Magnetization steps of spins 1 on a ring of 10

All 10 sites have spin s = 1. H = Σ J Sᵢ·Sⱼ over 10 bonds:
J = 1 on 1–2, 1–10, 2–3, 3–4, 4–5, 5–6, 6–7, 7–8, 8–9, 9–10
Bound the lowest energy E(S) of each total spin. With M the total Sᶻ, which M are provably the ground state's in H − hM?

Bounds on E(S) are rounded outwards (lower ones down, upper ones up). Gaps, steps and percentages come from the printed numbers.

The polarized state has E(10) = 10×1 = 10. A magnon Σ uᵢS⁻ᵢ lowers this by ε if εuᵢ = Σⱼ J sⱼ(uᵢ − uⱼ). Here Σⱼ J sⱼ is 2 on every site, which leads to ε(ε − 4)(ε² − 3ε + 1)²(ε² − 5ε + 5)² = 0. The largest ε is 4. With each spin split into 2s spins 1/2, magnons are bosons whose hard cores and SᶻSᶻ repulsion (J > 0) only raise the energy, so E(10 − k) ≥ 10 − 4k, and ε is the saturation field. A mode with this ε has u = 1 on {1,3,5,7,9} and −1 on {2,4,6,8,10}.

For S = 3, split H − 2M into solvable pieces, whose minima add up to a lower bound. S(A) sums the spins on the sites A, and a ⊗ b → c gives the sizes of two spins and of their sum. M′ is a piece's own M:
  S₁·S₂ − M′ is least at 1 ⊗ 1 → 0: −2 − 1×0 = −2; likewise S₁·S₁₀, S₂·S₃, S₃·S₄, S₄·S₅, S₅·S₆, S₆·S₇, S₇·S₈, S₈·S₉ and S₉·S₁₀
The pieces' fields total 2×1 = 2 on every site. The sum is −10×2 = −20, so at M = S, E(S) ≥ −20 + 2S.

A moment bound minimizes ⟨H⟩ requiring only ⟨O†O⟩ ≥ 0 for spin polynomials O of a given degree (at degree 3, scalars and vectors on connected sites), and that S² acts as S(S+1) in the moments used. From degree 2 it also uses two facts about a sector's lowest state: ⟨[H, Sᵢ·Sⱼ×Sₖ]⟩ = 0, and ⟨[O, [H, O]]⟩ ≥ 0 for O = Σ c Sᵢ·Sⱼ. At S = 3 the sizes are 5 (<0.1 s), 76 (<0.1 s) and 145 (<0.1 s) moments. Certified bounds on E(S), with the pieces retuned for each S:
S | multiplets | magnons ≥ | pieces ≥ | degree 1 ≥ | degree 2 ≥ | degree 3 ≥ | trial ≤
9 | 9 | 6.000 | 6.000 | −2.001 | 5.713 | 5.984 | 6.000
8 | 45 | 2.000 | 2.000 | −5.601 | 1.824 | 2.098 | 2.194
7 | 155 | −2.000 | −2.000 | −8.801 | −1.663 | −1.404 | −1.267
6 | 405 | −6.000 | −6.000 | −11.601 | −4.744 | −4.493 | −4.325
5 | 837 | −10.000 | −10.000 | −14.001 | −7.414 | −7.180 | −6.994
4 | 1398 | −14.000 | −12.000 | −16.001 | −9.667 | −9.459 | −9.277
3 | 1890 | −18.000 | −14.000 | −17.601 | −11.492 | −11.319 | −11.154
2 | 2025 | −22.000 | −15.000 | −18.801 | −12.871 | −12.742 | −12.597
1 | 1585 | −26.000 | −15.000 | −19.601 | −13.778 | −13.691 | −13.569
0 | 603 | −30.000 | −15.000 | −20.001 | −14.211 | −14.129 | −14.094

Relative to the spectrum's width, about 10 + 14.094 = 24.094, the worst gaps to the trial energies are 66% for magnons (at S = 0), 12% for pieces (at S = 5), 33% for degree 1 (at S = 9), 1.7% for degree 2 (at S = 5) and 0.77% for degree 3 (at S = 5).

M = S is lowest wherever its trial energy − hS is below the lower bound − hS′ of every other spin S′. That proves these steps below saturation:
  M = 0 between h = 0 and −13.691 + 14.094 = 0.403
  M = 1 between h = −13.569 + 14.129 = 0.56 and −12.742 + 13.569 = 0.827
  M = 2 between h = −12.597 + 13.691 = 1.094 and −11.319 + 12.597 = 1.278
  M = 3 between h = −11.154 + 12.742 = 1.588 and −9.459 + 11.154 = 1.695
  M = 4 between h = −9.277 + 11.319 = 2.042 and −7.18 + 9.277 = 2.097
  M = 5 between h = −6.994 + 9.459 = 2.465 and −4.493 + 6.994 = 2.501
  M = 6 between h = −4.325 + 7.18 = 2.855 and −1.404 + 4.325 = 2.921
  M = 7 between h = −1.267 + 4.493 = 3.226 and 2.098 + 1.267 = 3.365
  M = 8 between h = 2.194 + 1.404 = 3.598 and 6 − 2.194 = 3.806
  M = 9 between h = 6 − 2.098 = 3.902 and 10 − 6 = 4
The widest of these, at M = 0, spans 10% of the saturation field. The graph is bipartite, so Lieb–Mattis gives S = 0 at h = 0 without any numerics.